Bounds on the magnetization of the Hubbard model on a chain with four-rings and three sites per cell at n = 1

Spin-½ electrons move on an infinite one-dimensional lattice with sites A, B and C in each cell. Each cell's bonds, with the far end's cell offset in brackets, are of three types:
  α: A–B
  β: B–C
  γ: A–B(1), B–A(1)
Coordination numbers are 3 for A, 4 for B, and 1 for C.

  H = −Σ_bonds t T_ij + Σ_sites (U/2) q_i²,

with T_ij = Σ_σ (c†_iσ c_jσ + h.c.) and q_i = n_i − 1. Here t = 1 and U = 3. There is n = 1 electron per site. Let m be twice the total Sᶻ per site, and e(m) the lowest energy per site at that m. How large can m be in a ground state, with and without a field term −b m?

Bounds are rounded outwards (lower ones down, upper ones up), the lines' intercepts down and trial values Φ up. Percentages come from the printed numbers, and the percentage of saturation is rounded up.

Lower bounds come from Anderson's argument. In a symmetry-averaged state equivalent terms have equal means, so one cell of H − 2bSᶻ has the same mean as any cluster operator h with the same total coefficient for each type of term. That mean is at least the lowest level of h over all particle numbers. The coefficients are optimized on the sites A0 B0 C0 A1, and then on A0 B0 A1 B1 C1 A2 B2, there with T_ij and S_i·S_j allowed on further pairs (S_i the spin at i), in 2 s a point. Sites are named by position, so B1 is site B of cell 1. Upper bounds are from matrix-product states of bond dimension up to 56. The gap between the two is given relative to the energy 0.735 that the lowest trial state gains over uncorrelated sites, filled at random so as to minimize just the on-site terms. These have energy 0.

At m = 1/9, with sites numbered from 1 as listed, the coefficients on four sites, at b = 0, round to
  h = −T_12 − T_23 − 2 T_24 − 0.11 q_1² + 1.61 q_4² + 1.5 q_2² + 1.5 q_3².
With 0, 1, 2, … electrons the lowest levels are about 4.50, 0.59, −2.37, −3.502, −3.500, −3.502, −2.37, 0.59, 4.50. The proved minimum gives e ≥ −3.5025/3 ≥ −1.168. A separate certificate, not shown, has less rounded coefficients, and its own minimum over all particle numbers gives −1.167.

At m = 7/9, the coefficients on four sites, at b = 2.26, round to
  h = −T_12 − T_23 − 2 T_24 + 0.17 q_1² + 1.33 q_4² + 1.5 q_2² + 1.5 q_3² − 1.5 Sᶻ_1 − 3.02 Sᶻ_4 − 4.52 Sᶻ_2 − 4.52 Sᶻ_3.
The levels are about 4.50, −1.30, −4.89, −6.48, −6.785, −6.48, −4.89, −1.30, 4.50. The proved minimum gives e ≥ [−6.7850 + 2.26 × 7/3]/3 ≥ −0.504.

The table's other lower bounds, including all those on 7 sites, come from separate certificates that are not shown. Unless stated otherwise, what follows uses the better lower bound in each row. Full polarization is m = 1. Each certificate holds at every m, as a line of slope b below e(m).
m | lower bound, 4 sites | lower bound, 7 sites | upper bound | gap | the better bound's line
0 | −1.167 | −0.832 | −0.727 | 14% | −0.832
1/9 | −1.167 | −0.832 | −0.728 | 14% | −0.832
1/3 | −1.166 | −0.826 | −0.735 | 12% | −0.903 + 0.229m
5/9 | −1.007 | −0.663 | −0.582 | 11% | −1.137 + 0.852m
2/3 | −0.755 | −0.567 | −0.496 | 9.7% | −1.156 + 0.883m
7/9 | −0.504 | −0.450 | −0.377 | 9.9% | −2.023 + 2.022m
The fully polarized state is a single product state, with e(1) = 0 exactly.

Without a field, no line may lie above a trial energy at the ground state's m. Here the state with m = 1/3 reaches −0.735, so m ≤ (−0.735 + 1.137)/0.852 ≤ 0.48. That is 48% of saturation at most. The lattice is bipartite and half filled, so Lieb's theorem gives finite periodic samples a ground state with m up to 1/3, from sublattices of 1 and 2 sites per cell. By convexity and spin reversal e(0) is the minimum, so full polarization costs at least 0.000 + 0.735 = 0.735 and at most 0.000 + 0.832 = 0.832 per site. To beat the state with m = 7/9, saturation needs b ≥ (0.000 + 0.377)/(2/9) ≥ 1.696.

In a field, m minimizes e − bm. A line a + sm and a trial value Φ of e − bm then require a + (s − b)m ≤ Φ.
  At b = 0.4 the state with m = 1/3 reaches −0.868, so m ≥ (−0.868 + 0.832)/(0 − 0.4) ≥ 0.09 and m ≤ (−0.868 + 1.137)/(0.852 − 0.4) ≤ 0.60.
  At b = 0.8 the state with m = 2/3 reaches −1.029, so m ≥ (−1.029 + 0.832)/(0 − 0.8) ≥ 0.24 and m ≤ (−1.029 + 2.023)/(2.022 − 0.8) ≤ 0.82.
  At b = 1.2 the state with m = 7/9 reaches −1.310, so m ≥ (−1.310 + 1.137)/(0.852 − 1.2) ≥ 0.49 and m ≤ (−1.310 + 2.023)/(2.022 − 1.2) ≤ 0.87.
  At b = 1.6 the state with m = 7/9 reaches −1.621, so m ≥ (−1.621 + 1.156)/(0.883 − 1.6) ≥ 0.64 and m ≤ (−1.621 + 2.023)/(2.022 − 1.6) ≤ 0.96.

Convexity also brackets the field that holds a given m between chords (lower limits under 0.01 are left out):
  m = 1/9: b ≤ (−0.735 + 0.832)/(2/9) ≤ 0.44
  m = 1/3: b ≤ (−0.496 + 0.826)/(1/3) ≤ 0.99
  m = 5/9: b ≥ (−0.663 + 0.735)/(2/9) ≥ 0.32 and b ≤ (−0.377 + 0.663)/(2/9) ≤ 1.29
  m = 2/3: b ≥ (−0.567 + 0.735)/(1/3) ≥ 0.50 and b ≤ (0.000 + 0.567)/(1/3) ≤ 1.71
  m = 7/9: b ≥ (−0.450 + 0.735)/(4/9) ≥ 0.64 and b ≤ (0.000 + 0.450)/(2/9) ≤ 2.03